Classical Heisenberg spins on the kagome strip, with J₁, J₁′ and J₁″

The infinite kagome strip has sites (0,1) of type A and (−1,0), (1,0), (−1,2), (1,2) of type B, repeated with period (4,0), with metric R² = x² + 3y². Each site has a classical unit vector S in three dimensions, and H = Σ J Sᵢ·Sⱼ, counting each pair once, with couplings labelled by symmetry class.

class | R² | example | pairs per site
1 | 4 | (0,1) to (1,0), A–B | 4/5
1′ | 4 | (1,0) to (3,0), B–B | 2/5
1″ | 4 | (−1,0) to (1,0), B–B | 2/5

Bound the ground-state energy per site, E₀, for (J₁, J₁′, J₁″) = (5, −3, 3), (−20, 10, 11), (2, 1, 1) and (8, −1, 1).

Decimal bounds are rounded outwards (lower ones down, upper ones up). Gaps come from the printed bounds.

The Luttinger–Tisza method relaxes |S| = 1 on every site to ⟨|S|²⟩ = 1 on average. The energy is then a quadratic form in Fourier modes, so E₀ ≥ min λ(k), where λ is the lowest eigenvalue of Λ = ½ Σ J e^(ik·r), summed over the separations r from one sublattice to another. Here k·r = ux, and the sublattices are those of (0,1), (1,0), (−1,0), (1,2) and (−1,2). The nonzero upper entries are
Λ₁₂ = Λ₁₄ = (1/2)J₁ e^(iu)
Λ₁₃ = Λ₁₅ = (1/2)J₁ e^(−iu)
Λ₂₃ = Λ₄₅ = (1/2)J₁′ e^(2iu) + (1/2)J₁″ e^(−2iu)

Symmetric points of the zone, with some exact eigenvalues, are:
k₁ = 0°: (−J₁′ − J₁″)/2 (×2), (J₁′ + J₁″)/2, and two more
k₂ = 45°: (J₁′ − J₁″)/2 (×2), (J₁″ − J₁′)/2, and two more

For (5, −3, 3), in terms of each class's mean C = ⟨Sᵢ·Sⱼ⟩, the energy per site is E = 4C₁ − (6/5)C₁′ + (6/5)C₁″ ≥ −32/5. A squared sum of the spins a, b, c, … of a cluster is never negative, and averaging it over the cluster's symmetry images constrains these means. Brackets give the classes of its pairs. Elaborate squares can do better than simple ones, but are listed only where they match the best bound from λ.
On the equilateral triangle a (−1,0), b (1,0), c (0,1) [ac, bc in class 1; ab in 1″], ⟨|a + b + 2c|²⟩ = 6 + 8C₁ + 2C₁″, so L₁ = 3 + 4C₁ + C₁″ ≥ 0.
On the sites of L₁, L₂ = ⟨|a + b + c|²⟩ = 3 + 4C₁ + 2C₁″ ≥ 0. So E + 21/5 = (4/5)L₁ + (1/5)L₂ + (6/5)(1 − C₁′) ≥ 0.
In floating point, λ = −5, −3.7202 at the symmetric points. The least found is −5, at k₁. That is weaker than the bound so far. The eigenvector at 0° would need |S|² = (5/2, 5/8, 5/8, 5/8, 5/8) on the sublattices.
Lyons and Kaplan fix ⟨|S|²⟩ on each type of site, so a shift of Λ’s diagonal that sums to zero costs unit spins nothing. Adding 107/25 on A and −107/100 on B lifts the least λ to −4.0700, at k₂. A grid of N steps along each reciprocal period misses at most B(2π/N)²/8, where B sums bounds on Λ's second derivatives in those phases. With B = 29/32, the grid N = 8192 (refined only where needed, in interval arithmetic) has the least λ = −4.0700, and so proves E₀ ≥ −4.0701.
Coplanar spins at azimuth k·r + φ on the site at r (one φ for each sublattice), with k = 73.2°, φ = (0°, 73.2°, −73.2°, 73.2°, −73.2°), all at polar angle 90° (as whenever none is given), have C = (−0.8329, 1, 0.3875) and E ≤ −4.0666. So −4.0701 ≤ E₀ ≤ −4.0666. Relative to the size of the upper bound, the gaps were 57% (bonds), 3.3% (squares) and 0.086% (Lyons–Kaplan).

For (−20, 10, 11), E = −16C₁ + 4C₁′ + (22/5)C₁″ ≥ −122/5.
On the sites of L₁, ⟨|2c − a − b|²⟩ = 6 − 8C₁ + 2C₁″, so L₃ = 3 − 4C₁ + C₁″ ≥ 0.
On the sites of L₁, L₄ = ⟨|a + b − c|²⟩ = 3 − 4C₁ + 2C₁″ ≥ 0. So E + 16 = (18/5)L₃ + (2/5)L₄ + 4(1 + C₁′) ≥ 0.
Here λ = −15.4276, −19.7516 at the symmetric points. The least found is −19.7516, at k₂. That is weaker than the bound so far. The eigenvector at 45° would need |S|² = (2.5312, 0.6172, 0.6172, 0.6172, 0.6172) on the sublattices.
Adding 517/25 on A and −517/100 on B lifts the least λ to −15.6732, at k₂. With B = 13/4, the grid N = 8192 has the least λ = −15.67317, and so proves E₀ ≥ −15.6732.
Coplanar spins with k = 32.7°, φ = (0°, −57.3°, 57.3°, −57.3°, 57.3°) have C = (0.90924, −1, 0.65342) and E ≤ −15.6727. So −15.6732 ≤ E₀ ≤ −15.6727. The gaps were 56% (bonds), 2.1% (squares) and 0.0032% (Lyons–Kaplan).

For (2, 1, 1), E = (8/5)C₁ + (2/5)C₁′ + (2/5)C₁″ ≥ −12/5. Better, E + 8/5 = (2/5)L₁ + (2/5)(1 + C₁′) ≥ 0.
Here λ = −1.5616, −2 at the symmetric points. The least found is −2, at k₂. That is weaker than the bound so far. The eigenvector at 45° would need |S|² = (5/2, 5/8, 5/8, 5/8, 5/8) on the sublattices.
Adding 12/5 on A and −3/5 on B lifts the least λ to −8/5, at every k sampled.
Collinear spins with k = 45°, φ = (0°, 135°, −135°, 135°, −135°) have C = (−1, −1, 1) and E = −8/5. So E₀ = −8/5. The gaps were 50% (bonds) and 0 (squares).

For (8, −1, 1), E = (32/5)C₁ − (2/5)C₁′ + (2/5)C₁″ ≥ −36/5. Better, E + 32/5 = (2/5)L₁ + (24/5)(1 + C₁) + (2/5)(1 − C₁′) ≥ 0.
Here λ = −8, −7.5156 at the symmetric points. The least found is −8, at k₁. That is weaker than the bound so far. The eigenvector at 0° would need |S|² = (5/2, 5/8, 5/8, 5/8, 5/8) on the sublattices.
Adding 48/5 on A and −12/5 on B lifts the least λ to −32/5, at k₁.
Collinear spins with k = 0°, φ = (0°, 180°, 180°, 180°, 180°) have C = (−1, 1, 1) and E = −32/5. So E₀ = −32/5. The gaps were 13% (bonds) and 0 (squares).